Two-electron density-matrix bounds for sextet CrCN, (7e, 7o)

The model geometry, chosen for the sextet, is linear, with these bond lengths in Å: Cr–C 1.97; C–N 1.18. H is the Coulomb Hamiltonian of 7 electrons in the 7 natural orbitals of a ⁶A₁ CASSCF/cc-pVDZ solution, with 15 inner orbitals (9 a₁, 3 b₁, 3 b₂) kept full. This finite model is defined by its integrals in double precision, and its lower bounds say nothing about the continuum.

Orbitals (C2v labels; main atomic weights):
1 (a₁): σ(Cr–C); C 2p 43%, C 2s 41%
2 (a₁), 3 (a₂): Cr 3dδ
4 (b₁), 5 (b₂): Cr 3dπ
6 (a₁): σ on Cr; Cr 3d 59%, Cr 4s 39%
7 (a₁): σ*(Cr–C); Cr 4s 35%, Cr 3d 20%, non-valence 33%

The determinant Φ with occupations |2111110⟩ and unpaired spins up lies at −1135.6654 hartree. E is H's lowest sextet eigenvalue, in millihartree (mEh) from there, and −E will be called the correlation energy. How closely does each positivity condition bound E, and what does it forbid?

Energy bounds are rounded outwards (lower ones down, upper ones up). The gaps and percentages that follow come from the printed numbers, and are rounded up where marked ≤.

⟨H⟩ is linear in the one- and two-electron density matrices (the moments), so its minimum under conditions that every state obeys is a lower bound, here certified in interval arithmetic. The minimizing moments are called the optimum. With annihilators a, occupations n = a†a and their total N, ⟨B†B⟩ ≥ 0 for any linear combination B of monomials aa (D), a†a† (Q) or a†a (G). With S_z = S = 5/2, the sum rules are ⟨X(N↑ − 6)⟩ = ⟨X(N↓ − 1)⟩ = ⟨XS₊⟩ = 0 for X = 1 or a†a. They fix 15 ↑↑, 6 ↑↓ and 0 ↓↓ electron pairs, and 0, 6 and 15 hole pairs. The 513 distinct moments fill blocks of these sizes.
operators | A₁ | A₂ | B₁ | B₂
D, Q, ΔS_z = 0 | 19 | 10 | 10 | 10
D, Q, ΔS_z = ±1 | 6 | 5 | 5 | 5
G, ΔS_z = 0 | 38 | 20 | 20 | 20
G, ΔS_z = ±1 | 19 | 10 | 10 | 10

H couples Φ by V = 121 mEh to a function with occupations |0111112⟩ that lies Δ = 1516 above it, so those two alone reach about Δ/2 − √(V² + Δ²/4) = −9.6. Full CI (18 ⁶A₁ functions) gives a state Ψ with the leading weights |2111110⟩ 0.989, |0111112⟩ 0.0066, |1111111⟩ 0.0035, |1111102⟩ 0.00032, |0111121⟩ 0.00020 and occupations 1.983, 1.000, 1.000, 1.000, 1.000, 1.000, 0.018. Ψ proves E ≤ −12.6625 and is numerically exact, so a lower bound's gap to that is its own slack.

In the ladder, Pauli caps each spin orbital at one electron. An eigenvalue is the least value of a condition's mean square over B with coefficients of norm 1, and the last column has those below −10⁻⁵ of the next two conditions, at each optimum.
conditions | E ≥ | gap | gap over −E | seconds | eigenvalues
D | −2517 | 2504.3375 | 19778% | 0.2 | Q −2.5, G −8.9
D+Pauli | −809 | 796.3375 | 6289% | 0.2 | Q −1.0, G −4.0
DQ | −13.416 | 0.7535 | 6.0% | 0.3 | G −0.0063
DG | −12.6626 | 0.0001 | ≤ 0.00079% | 0.3 | –
DQG | −12.6626 | 0.0001 | ≤ 0.00079% | 0.3 | –

D alone lets orbital 1 [σ(Cr–C)] hold 3.29 electrons, and Pauli closes 68% of the D gap.

The D+Pauli optimum violates Q, for example on orbitals 4, 5 [Cr 3dπ]. For B = a†₄↑a†₅↑, B†B = (1−n₄↑)(1−n₅↑) = 1 − n₄↑ − n₅↑ + n₄↑n₅↑ has the rounded mean 0.000 in Ψ, but −1.000 in that optimum. In all, Q closes 99.9% of the D+Pauli gap. Imposing this inequality alone gains next to nothing. All of Q on these 2 orbitals gives E ≥ −805, or 0.5% of the gain from Q.

The DQ optimum violates G, for example on orbitals 4 [Cr 3dπ] and 6 [σ on Cr]. For B = a†₄↑a₆↓, B†B = (1−n₄↑)n₆↓ = n₆↓ − n₄↑n₆↓ has the rounded mean 0.0000 in Ψ, but −0.0014 in that optimum. In all, G closes 99.99% of the DQ gap. Imposing this inequality alone gives E ≥ −13.362, or 7.2% of the gain from G. All of G on these 2 orbitals gives E ≥ −13.330, or 11% of that gain.

The optima's moments, here and above, are uncertified. In this selection, n with no arrow counts both spins, and S is an orbital's spin.
rounded mean of | Ψ | DQG | DQ
n₁ | 1.983 | 1.983 | 1.981
n₂, n₃, n₄, n₅ | 1.000 | 1.000 | 1.000
n₆ | 1.000 | 1.000 | 1.001
n₇ | 0.018 | 0.018 | 0.019
a†₇↑a†₇↓a₁↓a₁↑ | −0.081 | −0.081 | −0.086
S₂·S₃ | 0.250 | 0.250 | 0.250
S₄·S₆ | 0.250 | 0.250 | 0.246

So −12.6626 ≤ E ≤ −12.6625.